A one-dimensional cluster ABCD with contact forces

The real line holds one particle A of mass 1, one particle B of mass 2, one particle C of mass 1 and one particle D of mass 1. H = Σpᵢ²/2mᵢ + Σgᵢⱼδ(xᵢ − xⱼ) over six pairs (ħ = 1), where g(AB) = −2, g(AC) = −4, g(AD) = −1, g(BC) = 0, g(BD) = 0 and g(CD) = −1. Is ABCD stable, and where is the bottom E of its spectrum?

Decimal bounds, including those on the margin of stability, are rounded outwards (lower ones down, upper ones up). Percentages come from the printed bounds.

A pair of reduced mass μ has the cusp exp(−κ|x|), with κ = −μg: κ(AB) = 2 × 2/3 = 4/3, κ(AC) = 4 × 1/2 = 2, κ(AD) = 1 × 1/2 = 1/2, κ(BC) = 0 × 2/3 = 0, κ(BD) = 0 × 2/3 = 0 and κ(CD) = 1 × 1/2 = 1/2. So AB is bound at −½ × 4/3 × 2 = −4/3, AC is bound at −½ × 2 × 4 = −4, AD is bound at −½ × 1/2 × 1 = −1/4 and CD is bound at −½ × 1/2 × 1 = −1/4.

Hall–Post: the internal kinetic energy is the sum of the pairs' relative ones with weights (mᵢ + mⱼ)/5, and each weight divides that pair's energy. That gives E ≥ −(4/3)/(3/5) − 4/(2/5) − (1/4)/(2/5) − (1/4)/(2/5) = −485/36 ≥ −13.4723.

Barta: E is at least the least Hψ/ψ of any positive ψ. The product ψ of the six cusps cancels every δ, and decays in each gap at the rate a = Σκ of the pairs spanning it. With vᵢ = −∂ᵢ ln ψ/mᵢ, the twelve orderings up to reflection have
ordering | a | v | Hψ/ψ = −Σ½mv² | probability
ABCD | 23/6, 5/2, 1 | −23/6, 2/3, 3/2, 1 | −113/12 | 5/69
ABDC | 23/6, 5/2, 5/2 | −23/6, 2/3, 0, 5/2 | −131/12 | 2/69
ACBD | 23/6, 7/3, 1 | −23/6, 3/2, 2/3, 1 | −113/12 | 25/322
ACDB | 23/6, 7/3, 4/3 | −23/6, 3/2, 1, 2/3 | −113/12 | 75/1288
ADBC | 23/6, 23/6, 5/2 | −23/6, 0, 2/3, 5/2 | −131/12 | 10/529
ADCB | 23/6, 23/6, 4/3 | −23/6, 0, 5/2, 2/3 | −131/12 | 75/2116
BACD | 4/3, 5/2, 1 | −2/3, −7/6, 3/2, 1 | −11/4 | 5/24
BADC | 4/3, 5/2, 5/2 | −2/3, −7/6, 0, 5/2 | −17/4 | 1/12
BCAD | 4/3, 23/6, 1 | −2/3, −5/2, 17/6, 1 | −97/12 | 25/184
BDAC | 4/3, 7/3, 5/2 | −2/3, −1, −1/6, 5/2 | −49/12 | 5/56
CABD | 5/2, 7/3, 1 | −5/2, 1/6, 2/3, 1 | −49/12 | 5/42
CBAD | 5/2, 23/6, 1 | −5/2, −2/3, 17/6, 1 | −97/12 | 5/69
The least value, in ABDC, ADBC and ADCB, proves E ≥ −131/12 ≥ −10.9167. The probabilities go as 1/Πa, and averaging gives E ≤ −19/3 ≤ −6.3333.

The v need not be a gradient. Squaring ∂ᵢ + mᵢvᵢ proves E ≥ −max Σ½mv² whenever the separation speeds of two neighbours, before and after their exchange, add up to at least −2g: 4 for AB, 8 for AC, 2 for AD, 0 for BC, 0 for BD and 2 for CD. The optimum rounds to this, with v reversed and negated in mirror images.
ordering | v | Σ½mv²
ABCD | −3.26, 0.47, 1.16, 1.14 | 6.8573
ABDC | −3.02, 0.49, 0.01, 2.03 | 6.8608
ACBD | −3.28, 1.25, 0.56, 0.89 | 6.8701
ACDB | −3.3, 1, 0.98, 0.65 | 6.8477
ADBC | −3.1, 0.1, 0.58, 1.86 | 6.8762
ADCB | −3.05, −0.11, 1.91, 0.63 | 6.87825
BACD | −1.43, −1.16, 2.31, 1.72 | 6.86495
BADC | −1.33, −0.84, 0.45, 3.04 | 6.84375
BCAD | −0.83, −2.16, 2.37, 1.43 | 6.8526
BDAC | −0.87, −1.13, −0.42, 3.28 | 6.86275
CABD | −3.25, 0.22, 0.92, 1.18 | 6.84805
CBAD | −2.14, −0.81, 2.49, 1.29 | 6.878
In BCAD, for instance, BC has −1.33 + 1.33 = 0 with CBAD, CA has 4.53 + 3.47 = 8 with BACD and AD has −0.94 + 2.94 = 2 with BCDA. Hence E ≥ −6.87825.

For an upper bound, let the rate in a gap depend freely on the two groups that it separates: a = 3.5 for A–BCD, 1.9 for B–ACD, 2.8 for C–ABD, 1.3 for D–ABC, 3 for AB–CD, 2.6 for AC–BD and 3.8 for AD–BC.
ordering | probability, rounded to sum to 1 | v | Σ½mv² | contacts Σga
ABCD | 0.0842 | −3.5, 0.25, 1.7, 1.3 | 8.478 | −7 − 1.3 = −8.3
ABDC | 0.0391 | −3.5, 0.25, 0.2, 2.8 | 10.13 | −7 − 2.8 = −9.8
ACBD | 0.0971 | −3.5, 0.9, 0.65, 1.3 | 7.798 | −14
ACDB | 0.0664 | −3.5, 0.9, 0.7, 0.95 | 7.678 | −14 − 2.6 = −16.6
ADBC | 0.0308 | −3.5, −0.3, 0.5, 2.8 | 10.34 | −3.5
ADCB | 0.0454 | −3.5, −0.3, 1.9, 0.95 | 8.878 | −3.5 − 3.8 = −7.3
BACD | 0.1550 | −0.95, −1.1, 1.7, 1.3 | 3.798 | −3.8 − 12 − 1.3 = −17.1
BADC | 0.0720 | −0.95, −1.1, 0.2, 2.8 | 5.448 | −3.8 − 3 − 2.8 = −9.6
BCAD | 0.1224 | −0.95, −1.9, 2.5, 1.3 | 6.678 | −15.2 − 1.3 = −16.5
BDAC | 0.0831 | −0.95, −0.7, −0.2, 2.8 | 5.088 | −2.6 − 11.2 = −13.8
CABD | 0.1214 | −2.8, 0.2, 0.65, 1.3 | 5.208 | −11.2 − 5.2 = −16.4
CBAD | 0.0831 | −2.8, −0.5, 2.5, 1.3 | 8.140 | −7.6 − 1.3 = −8.9
The unrounded entries give E ≤ −6.5935, and sums of 3, 8 and 24 such functions give −6.6243, −6.6625 and −6.6835 (1.0 s).

Against E ≤ −6.6835, relative gaps are 102% for Hall–Post, 63% for Barta and 2.7% for the unrounded v, whose bound is −6.8608 (30 ms). Uncertified, the optimum's multipliers (and the trial state) give probability 0.111 (0.141) to BACD, 0.112 (0.123) to CABD and 0.117 (0.120) to BCAD, the trial state's three likeliest orderings, while ⟨δ⟩ is 1.64 (1.53) for AB, 2.12 (2.10) for AC, 1.00 (0.97) for AD, 0.97 (1.09) for BC, 0.69 (0.76) for BD and 0.95 (0.95) for CD.

The same bound on the fragments gives thresholds of at least −5.7545 for D + ABC, at least −5.0295 for B + ACD, −4 for AC + BD, at least −1.6757 for C + ABD, −19/12 for AB + CD, at least −0.2501 for A + BCD and −1/4 for AD + BC. So ABCD is stable, by at least 0.9290, or about 14% of |E|.